The hyperfine ground state of a colour centre with 8 nuclei

A spin 1/2, S₁, has H = Σ A S₁·I (model values, MHz) with 1 × ¹⁴N (I = 1, A = 30), 1 × ¹³C (I = 1/2, A = 15), 1 × ¹³C (I = 1/2, A = 10), 1 × ¹³C (I = 1/2, A = 6), 2 × ¹³C (I = 1/2, A = 2) and 2 × ¹³C (I = 1/2, A = 1). Bound the lowest energy E₀.

Bounds are rounded outwards (lower ones down, upper ones up), term by term in the sums for δ. Errors come from the printed bounds.

E₀ is at least the sum of the minima of H's parts, and for spins a ≤ b a dot product lies between −a(b+1) and ab. Nucleus by nucleus, E₀ ≥ −30×(1/2)×(1 + 1) − 15×(1/2)×(1/2 + 1) − 10×(1/2)×(1/2 + 1) − 6×(1/2)×(1/2 + 1) − 2×2×(1/2)×(1/2 + 1) − 2×1×(1/2)×(1/2 + 1) = −57.75.

Call the groups' total spins S₂ to S₇. A star of bonds has no sign problem, so by Perron–Frobenius the ground state has each at its largest size, K = 1 for S₂, 1/2 for S₃, 1/2 for S₄, 1/2 for S₅, 2×1/2 = 1 for S₆ and 2×1/2 = 1 for S₇. Lieb–Mattis gives its total spin, S = |1 + 1/2 + 1/2 + 1/2 + 1 + 1 − 1/2| = 4. The collinear state gives E₀ ≤ −(1/2)×(30×1 + 15×1/2 + 10×1/2 + 6×1/2 + 2×1 + 1×1) = −24.25, and group by group E₀ ≥ −30×(1/2)×(1 + 1) − 15×(1/2)×(1/2 + 1) − 10×(1/2)×(1/2 + 1) − 6×(1/2)×(1/2 + 1) − 2×(1/2)×(1 + 1) − 1×(1/2)×(1 + 1) = −56.25.

Slice the couplings into nested layers, each with one coupling to a sum of spins S(…):
  15 S₁·S₂ ≥ −15×(1/2)×(1 + 1) = −15
  5 S₁·S(2,3) ≥ −5×(1/2)×(3/2 + 1) = −6.25
  4 S₁·S(2,3,4) ≥ −4×(1/2)×(2 + 1) = −6
  4 S₁·S(2,3,4,5) ≥ −4×(1/2)×(5/2 + 1) = −7
  S₁·S(2…6) ≥ −1×(1/2)×(7/2 + 1) = −2.25
  S₁·S(2…7) ≥ −1×(1/2)×(9/2 + 1) = −2.75
So E₀ ≥ −39.25.

For spin 1/2 and A > 0 the ground state has every group up and the central spin down, mixed with single flip-flops. Its energy is −ΣAK/2 − δ, where the secular equation reads δ = Σ A²K/(2ΣAK + 2δ − A). Here 2ΣAK = 97 and A²K = 30²×1 = 900, 15²×1/2 = 112.5, 10²×1/2 = 50, 6²×1/2 = 18, 2²×1 = 4, 1²×1 = 1. The right side falls with δ, so upper and lower bounds alternate, starting from half the largest A:
  δ ≤ 15 gives δ ≥ 900/97 + 112.5/112 + 50/117 + 18/121 + 4/125 + 1/126 ≥ 9.27 + 1 + 0.42 + 0.14 + 0.03 + 0.007 = 10.867
  δ ≥ 10.867 gives δ ≤ 900/88.734 + 112.5/103.734 + 50/108.734 + 18/112.734 + 4/116.734 + 1/117.734 ≤ 10.15 + 1.09 + 0.46 + 0.16 + 0.04 + 0.009 = 11.909
  δ ≤ 11.909 gives δ ≥ 900/90.818 + 112.5/105.818 + 50/110.818 + 18/114.818 + 4/118.818 + 1/119.818 ≥ 9.909 + 1.063 + 0.451 + 0.156 + 0.033 + 0.008 = 11.62
  δ ≥ 11.62 gives δ ≤ 900/90.24 + 112.5/105.24 + 50/110.24 + 18/114.24 + 4/118.24 + 1/119.24 ≤ 9.974 + 1.069 + 0.454 + 0.158 + 0.034 + 0.009 = 11.698
So E₀ ≥ −(97/4 + 11.698) = −35.948, and E₀ ≤ −35.87.

From above, couple spins of sizes a and b to c (a ⊗ b → c), step by step. In a coupled state Sᵢ acts as gᵢS(X) (projection theorem), with g = 1 at first. Joining X to Y adds the energy G times the product S(X)·S(Y), where G = Σ A gᵢgⱼ over the bonds between them:
  Align S(2,3) to 3/2: g = 1/3 for spin 1/2 and 2/3 for spin 1.
  Align S(4,5,6,7) to 3: g = 1/6 for spin 1/2 and 1/3 for spin 1.
  S₁ with S(2,3), 1/2 ⊗ 3/2 → 1: product (2 − 0.75 − 3.75)/2 = −1.25, G = 30×(2/3) + 15×(1/3) = 25, energy −31.25; g scales by (0.75 − 1.25)/2 = −1/4 and 5/4.
  S(1,2,3) with S(4,5,6,7), 1 ⊗ 3 → 4: product (20 − 2 − 12)/2 = 3, G = 10×(−1/4)×(1/6) + 6×(−1/4)×(1/6) + 2×(−1/4)×(1/3) + 1×(−1/4)×(1/3) = −11/12, energy −2.75.
So E₀ ≤ −31.25 − 2.75 = −34, with S = 4.

Diagonalizing 7 states certifies −35.931 ≤ E₀ ≤ −35.930 MHz. Measured from the upper end, and relative to the 11.68 that it gains below the collinear state, the errors are 187% for nuclei, 174% for groups, 28% for layers, 0.15% for δ's lower bound on E₀ and 17% for the coupled state. At total Sᶻ = 4, ⟨Sᶻ⟩ ≈ −0.298 for S₁, 0.824 for S₂, 0.484 for S₃, 0.493 for S₄, 0.498 for S₅, 1.000 for S₆ and 1.000 for S₇, which add up to it apart from rounding.